Random springs in a harmonic fcc lattice: the zero-point energy

Atoms of mass 1 (A) and 2 (B) on an infinite fcc lattice with A atoms at the corners of cubes and B atoms on their faces move in three dimensions. A spring along the unit vector d costs ½K(d·(x_i − x_j))², with K = 1 to first neighbours (6 springs per atom). Independently, with probability 1/5, each spring has its stiffness multiplied by 4.
Bound the quantum ground-state energy per atom, e, with ħ = 1.

Bounds and ranges, including those in percent, are rounded outwards (lower ends down, upper ends up). Gaps and other percentages come from the printed bounds.

Let ξ = 1 or 4 be the factor on a spring's stiffness, so that ξ_k = ⟨ξᵏ⟩ = 1.6, 4, 13.6, 52. With D the force-constant matrix in mass-weighted coordinates, e = ½ tr √D per atom. This is 2.2580 to 2.2587 if every ξ = 1, and 4.5161 to 4.5174 if every ξ = 4. It is jointly concave in the ξ's and, as a trace norm, jointly convex in their square roots. By Jensen's inequality, the uniform crystal with ξ = 1.6 gives e ≤ 2.858, and that with ξ = 1.44 = ⟨√ξ⟩² gives e ≥ 2.709. The latter is also the energy of two pure domains, up to rounding.

At most μ₀ = 3 modes per atom can have ω > 0. The moments μ_k = tr Dᵏ per atom are sums over closed walks on the springs. Staying on one has the weight K(1/m_i + 1/m_j), and stepping to another at the same atom ±K/m times the cosine of their angle. Using one spring j times brings a factor ξ_j:
μ₁ = (15/2)ξ₁ = 12
μ₂ = (39/4)ξ₂ + (63/4)ξ₁² = 79.32
μ₃ = (105/8)ξ₃ + (513/8)ξ₁ξ₂ + (417/16)ξ₁³ = 695.652
μ₄ = (291/16)ξ₄ + (477/4)ξ₁ξ₃ + (2055/32)ξ₂² + (3735/16)ξ₁²ξ₂ + (765/32)ξ₁⁴ = 7115.202

Now 2e sums ω over the modes, and μ_k sums ω²ᵏ. By Hölder's inequality, e ≤ ½√(μ₀μ₁) ≤ 3.000 and e ≥ ½√(μ₁³/μ₂) ≥ 2.333. Polynomials that are nonnegative for ω ≥ 0 and have no odd power beyond ω, summed over the modes, do better:
(ω − 1.5)²(ω − 3)²(ω² + 9ω + 24.75) = ω⁶ − 27ω⁴ + 379.6875ω² − 820.125ω + 501.1875 ≥ 0, so 1640.25e ≤ 501.1875μ₀ + 379.6875μ₁ − 27μ₂ + μ₃, or e ≤ 2.813.
ω(ω − 2)²(ω − 3.5)²(596ω³ + 6556ω² + 25589ω + 37268) = 596ω⁸ − 20154ω⁶ + 246757.25ω⁴ − 1615775ω² + 1826132ω ≥ 0, so 3652264e ≥ 1615775μ₁ − 246757.25μ₂ + 20154μ₃ − 596μ₄, or e ≥ 2.627.

Such polynomials with n double roots need the moments up to μ_2n, and the best roots are Gauss nodes. The moments are exact, from an expansion in the fluctuations of ξ with the listed number of terms.
n | μ_2n/μ_(2n−1) | terms | e ≥ | e ≤ | gap/upper bound | seconds from n − 1 to n
2 | 10.2 | 14268 | 2.636 | 2.812 | 6.3% | 0.03
3 | 12.0 | 309348 | 2.721 | 2.786 | 2.3% | 0.8
In all, 2.721 ≤ e ≤ 2.786.

The random mixture lies 0.3% to 2.9% above two pure domains. At other probabilities, with n = 3 or the domains for the lower bound:
probability | μ₁ | μ₂ | e ≥ | e ≤ | excess over domains
0.1 | 9.75 | 50.9925 | 2.483 (domains) | 2.531 | at most 1.9%
0.25 | 13.125 | 94.546875 | 2.844 | 2.910 | 0.7% to 3.1%
0.5 | 18.75 | 181.3125 | 3.437 | 3.499 | 1.4% to 3.4%
0.75 | 24.375 | 285.80 | 3.988 | 4.035 | 0.8% to 2.2%
0.9 | 27.75 | 356.9925 | 4.296 | 4.334 | 0.1% to 1.1%